Two bosons in a one-dimensional trap with a point barrier

Two identical bosons A of mass 1 move on a continuous line, each in a harmonic trap with ħ = ω = 1, at whose centre sits a fixed point barrier B. Pairs repel by gδ(x − x′), with g(AA) = 5 and g(AB) = 1. E is the lowest level of even parity.

Bounds are rounded outwards (lower ones down, upper ones up). Gaps come from the printed numbers.

In mass-scaled coordinates this is a plane oscillator, where a pair of reduced mass μ makes a δ line of strength γ = g√μ: 5√(1/2) = 3.5355 for AA and 1√1 = 1.0000 for AB. Each ordering fills a wedge of angle φ, with cos²φ = (1/2) × 1/1² = 1/2 (45.00°) for AAB and φ = 90° for ABA. Free levels are 1, 3, 3, 5, 5, 5, 7, 7, …, and hard cores on all three pairs give 1 + 180°/90.00° in ABA, so 1 ≤ E ≤ 3.

In the free state with (0, 0) quanta along and across AA, √π V = 3.5355 + 2 × 1.0000 ≈ 5.536, so first order estimates 1 + 5.536/√π = 4.123, beyond even the hard-core value.

Weinstein weakens each line by letting it act on only n Hermite modes. With G their free resolvent, each negative eigenvalue of 1/γ + G(ε) is a level lifted above ε. Take ε = 2.1 and the mode exp(−x²/2), which leaves 1.6 for the motion across. On one line G = Γ(−0.55)/2Γ(−0.05) = 0.08673. Between lines √π G = Σⱼ C(2j, j) 4⁻ʲ cos²ʲφ/(2j + 1 − ε):
AA and AB: −1/1.1 + (1/4)/0.9 + (3/32)/2.9 + (5/128)/4.9 + (35/2048)/6.9 + …, so the whole series gives G = −0.33125
AB and the other AB: −1/1.1, so G = −0.51290.
On AA and the normalized sum of the AB modes (whose coupling to AA gains √2), 1/γ + G = [[0.28284 + 0.08673, −0.46846], [−0.46846, 1.00000 + 0.08673 − 0.51290]], with eigenvalues −0.0078 and 0.951. Of one free level under 2.1, none can stay, so E ≥ 2.1. At 2.15, [[0.412, −0.423], [−0.423, 0.639]] lifts zero of one, too few.

Rayleigh–Ritz with polynomials in each wedge's polar coordinates gives upper bounds. Gaps are relative to the shift from 1, about 1.25.
n | trial functions | lower | upper | gap | time
1 | 6 | 2.10 | 2.28 | 14% | 40 ms
2 | 15 | 2.237 | 2.255 | 1.4% | 50 ms
4 | 45 | 2.2506 | 2.2542 | 0.29% | 60 ms
8 | 91 | 2.25316 | 2.25410 | 0.075% | 80 ms
16 | 191 | 2.25380 | 2.25410 | 0.024% | 0.18 s
32 | 305 | 2.253999 | 2.254094 | 0.0076% | 0.43 s
So 2.253999 ≤ E ≤ 2.254094. Eight modes give 1.785 without AA (whose trial ⟨V⟩ is 0.115) and 1.726 without AB (whose trial ⟨V⟩ is 0.355).

The same methods enclose the other low levels of this symmetry.
level | free | bounds (lower at n = 8) | all cores hard
second | 3 | [3.81369, 3.81400] | 1 + 180°/45.00° ≈ 5.000 in AAB
third | 3 | [4.1733, 4.1756] | 3 + 180°/90.00° ≈ 5.000 in ABA
fourth | 5 | [5.72555, 5.72628] | 3 + 180°/45.00° ≈ 7.000 in AAB
fifth | 5 | [6.014572, 6.014639] | 5 + 180°/90.00° ≈ 7.000 in ABA
sixth | 5 | [6.1111, 6.1151] | 1 + 540°/90.00° ≈ 7.000 in ABA

Scaling all couplings:
g(AA), g(AB) | lower at n = 16 | upper
0.5, 0.1 | 1.2762886 | 1.2762945
2.5, 0.5 | 1.91020 | 1.91036
10, 2 | 2.54276 | 2.54310
50, 10 | 2.89107 | 2.89129